21 + 7 unequal charges on the sphere S² with the logarithmic repulsion −ln r

28 classical particles lie on the unit sphere in ℝ³: 21 of kind A with charge q = 1 and 7 of kind B with charge q = 3. A pair at chord distance r has the energy qq′ times −ln r. Enclose the lowest total energy E₀.

Bounds are rounded outwards (lower ones down, upper ones up). Unless stated otherwise, gaps come from the printed bounds, and shares of the gap are rounded so that they add up.

With t = x·y = 1 − r²/2, two unit charges have f(t) = −½ ln(2 − 2t). The zonal polynomials of S² are P₁ = t, P₂ = (3t² − 1)/2, P₃ = (5t³ − 3t)/2, P₄ = (35t⁴ − 30t² + 3)/8, … By the addition theorem, Σ_ij z_i z_j P_k(t_ij) ≥ 0 for any weights z.

First take z = q. Then any h = Σ c_k P_k ≤ f with c₁, c₂, … ≥ 0 gives E₀ ≥ [1764c₀ − 84h(1)]/2, as Σq = 42 and Σq² = 84. That is the Delsarte–Yudin problem for M = 21 equal particles. If their low multipoles vanished, a particle's partners would have Σ t^j = M⟨t^j⟩ − 1, with the uniform average ⟨t^j⟩, that is −1, 6, −1, 3.2, −1, 2, … The best h of degree m touches f at the nodes t of their Gauss or Radau rule, with weights w, and proves 42 Σ w f. The table skips some m, and uses the unrounded t and w.
m | t (w) | f(t) | lower bound
1 | −1/20 (20) | −0.3710 | −311.7
2 | −1 (4.96), 5/19 (15.04) | −0.6931, −0.1939 | −266.9
3 | −0.604 (9.84), 0.487 (10.16) | −0.5829, −0.01314 | −246.5
4 | −1 (2.15), −0.343 (9.99), 0.583 (7.86) | −0.6931, −0.4940, 0.09080 | −240.03
5 | −0.798 (5.23), −0.097 (8.55), 0.645 (6.21) | −0.6399, −0.3929, 0.1715 | −237.10
7 | −0.938 (1.9), −0.580 (5.53), 0.047 (7.13), 0.671 (5.45) | −0.6773, −0.5754, −0.3225, 0.2093 | −236.28

A single h touches f at the same t for all pairs, whatever their charges. Instead give pairs of the kinds a and b their own h_ab = c_ab + Σ G_k[a, b] P_k ≤ f. If the matrices G_k are positive semidefinite, each multipole term T_k = ½ Σ_ij q_i q_j G_k[a_i, a_j] P_k(t_ij) is nonnegative, and E is a constant plus Σ_pairs qq′(f − h_ab) + Σ T_k. A certificate of degree 4, checked in interval arithmetic, is
h_AA = −0.23005 + 0.6676 P₁ + 0.2898 P₂ + 0.1416 P₃ + 0.0563 P₄
h_AB = −0.23315 + 0.6461 P₁ + 0.2625 P₂ + 0.1107 P₃ + 0.0343 P₄
h_BB = −0.23909 + 0.6254 P₁ + 0.2378 P₂ + 0.0874 P₃ + 0.0209 P₄
The G_k pass an exact positivity test, with determinants 7.2×10⁻⁵, 8.2×10⁻⁶, 0.00012, 1.8×10⁻⁷. The constant is qq′c_ab for each pair, less ½q² Σ_k G_k[a, a] for each particle:
E₀ ≥ 210 × (−0.23005) + 441 × (−0.23315) + 189 × (−0.23909) − 10.5 × 1.1553 − 31.5 × 0.9715 = −239.05056.

Semidefinite programs give the best certificates. The middle columns are the dual optimum's nearest shell with at least 0.05 partners, as t (partners), and are uncertified.
degree | A around A | A around B | B around B | lower bound | seconds
1 | 0.001 (20) | −0.051 (21) | −0.105 (6) | −311.4 | 0.05
2 | 0.333 (15.74) | 0.261 (15.02) | 0.183 (4.83) | −266.5 | 0.1
4 | 0.678 (9.02) | 0.571 (6.73) | 0.456 (3.28) | −239.01 | 0.1
6 | 0.795 (5.42) | 0.641 (5.34) | 0.486 (2.79) | −234.52 | 0.2
9 | 0.83 (3.43) | 0.682 (5.62) | 0.496 (1.76) | −233.543 | 0.3
15 | 0.833 (3.26) | 0.688 (5.52) | 0.507 (1.56) | −233.4679 | 0.6
24 | 0.833 (3.24) | 0.687 (5.55) | 0.507 (1.54) | −233.4678 | 1.1

The best of 800 numerical descents (point group C1) has its nearest pairs in these ranges (up to four in a row).
pairs | t (partners) | energy of all such pairs
A around A | 0.86 to 0.76 (2.95), 0.61 to 0.32 (3.43), 0.22 to −0.14 (6), −0.21 to −0.24 (0.19) | −53.04657
A around B | 0.72 to 0.63 (6.14), 0.41 (0.14), 0.33 to 0.15 (4.29), −0.13 to −0.44 (4.57) | −109.86648
B around B | 0.53 to 0.47 (1.14), 0.05 to −0.03 (2.57), −0.38 (0.29), −0.46 to −0.47 (0.57) | −70.49477
So −233.4678 ≤ E₀ ≤ −233.4078. Relative to the correlation energy (the 71.16 saved over random positions), the gap is 4.0% with a single h of degree 7, and with matrices 110% at degree 1, 47% at 2, 7.9% at 4, 1.6% at 6, 0.19% at 9, 0.084% at 15 and 0.084% at 24.

From unrounded values, the last gap comes from f − h on AB pairs (20%), f − h on AA pairs (18%), T₉ (13%), T₇ (11%) and other terms, each no larger (38% in all). In the degree-24 certificate, the top eigenvectors of G₁, G₂, …, times the charges, weight a B 2.85, 2.57, 2.16, 1.64, 1.04, 0.39, −0.29, −0.98 times as much as an A, against the charge ratio 3.